Bazley's bounds for two particles on a sphere around a magnetic monopole, with dipolar repulsion

Two charged particles on a sphere that is pierced evenly by one flux quantum have H = ½(π₁² + π₂²) + V, with V = 2/r³ along the chord r, for unit radius. The π are kinetic momenta, every Landau level is kept, and there is no Zeeman term. E is the second level with total angular momentum 0, whose states are spatially antisymmetric.

Bounds are rounded outwards (lower ones down, upper ones up). Gaps and other percentages come from the printed numbers.

Write the state as f(r) times the free state in the lowest Landau level. On f, H = 1/2 + K + V, and means ⟨…⟩ have the weight r³ on [0, 2]. Here Krᵏ = ¼k(k + 4) rᵏ − k(k + 2) rᵏ⁻², so Kr² = −8 + 3r² and Kr⁴ = −24r² + 8r⁴. ⟨Krᵏ⟩ = 0 and ⟨r⟩ = 8/5 give ⟨r⁻³⟩ = 1/2, ⟨r⁻¹⟩ = 2/3, ⟨r²⟩ = 8/3, ⟨r³⟩ = 32/7, ⟨r⁴⟩ = 8, ⟨r⁵⟩ = 128/9, ⟨r⁶⟩ = 128/5, ⟨r⁷⟩ = 512/11, ⟨r⁸⟩ = 256/3, ⟨r⁹⟩ = 2048/13 and ⟨r¹¹⟩ = 8192/15.

K has eigenfunctions f₀ = 1, f₁ = 1 − (3/8)r² and f₂ = 1 − r² + (5/24)r⁴, at 0, 3 and 8, and ⟨f₁²⟩ = ⟨1 − (3/4)r² + (9/64)r⁴⟩ = 1 − 2 + 9/8 = 1/8 and ⟨f₂²⟩ = ⟨1 − 2r² + (17/12)r⁴ − (5/12)r⁶ + (25/576)r⁸⟩ = 1 − 16/3 + 34/3 − 32/3 + 100/27 = 1/27. If P projects on the first n, Schwarz's inequality gives Bazley's V ≥ P(PV⁻¹P)⁻¹P. K plus this smaller operator is an n × n matrix with all other levels untouched, so its levels are lower bounds. V⁻¹ = r³/2 needs
⟨f₀|r³|f₀⟩ = ⟨r³⟩ = 32/7
⟨f₀|r³|f₁⟩ = ⟨r³ − (3/8)r⁵⟩ = 32/7 − 16/3 = −16/21
⟨f₁|r³|f₁⟩ = ⟨r³ − (3/4)r⁵ + (9/64)r⁷⟩ = 32/7 − 32/3 + 72/11 = 104/231
⟨f₀|r³|f₂⟩ = ⟨r³ − r⁵ + (5/24)r⁷⟩ = 32/7 − 128/9 + 320/33 = 32/693
⟨f₁|r³|f₂⟩ = ⟨r³ − (11/8)r⁵ + (7/12)r⁷ − (5/64)r⁹⟩ = 32/7 − 176/9 + 896/33 − 160/13 = −1264/9009
⟨f₂|r³|f₂⟩ = ⟨r³ − 2r⁵ + (17/12)r⁷ − (5/12)r⁹ + (25/576)r¹¹⟩ = 32/7 − 256/9 + 2176/33 − 2560/39 + 640/27 = 3488/27027.
Normalized, V⁻¹ ≈ [[2.286, −1.077, 0.1200], [−1.077, 1.801, −1.031], [0.1200, −1.031, 1.742]], which is inverted before rounding.
For n = 2, inverting and adding K gives [[0.609, 0.365], [0.365, 3.773]], with second eigenvalue 2.191 + √(1.582² + 0.365²) ≈ 3.815 < 8, so E − 1/2 ≥ 3.814.
For n = 3, inverting and adding K gives [[0.701, 0.592, 0.302], [0.592, 4.341, 0.753], [0.302, 0.753, 8.998]], with second eigenvalue 4.302 < 15, so E − 1/2 ≥ 4.301.

From above, ⟨1/r³ − (3/8)/r⟩ = 1/2 − 1/4 = 1/4 and ⟨1/r³ − (3/4)/r + (9/64)r⟩ = 1/2 − 1/2 + 9/40 = 9/40 give the Ritz matrix [[1.000, 1.414], [1.414, 6.600]], with second eigenvalue 3.8 + √(2.8² + 1.414²) ≈ 6.937. Here are the bounds on E − 1/2, with gaps relative to V's shift of this level, about 1.57.
n | lower | upper | gap
2 | 3.814 | 6.937 | 199%
3 | 4.301 | 4.743 | 28%
4 | 4.472 | 4.616 | 9.2%
8 | 4.5653 | 4.5689 | 0.23%
16 | 4.568261 | 4.568316 | 0.0035%
32 | 4.5682698 | 4.5682731 | 0.00021%
The last step divides the gap by 0.0035/0.00021 ≈ 17, and 57% of the rest is the lower bound's, measured from the middle of the final enclosure. Inner projections and Rayleigh–Ritz on 24 powers of r, odd ones included (0.26 s), give 4.5682716815 ≤ E − 1/2 ≤ 4.5682716830. Altogether 5.0682716815 ≤ E ≤ 5.0682716830.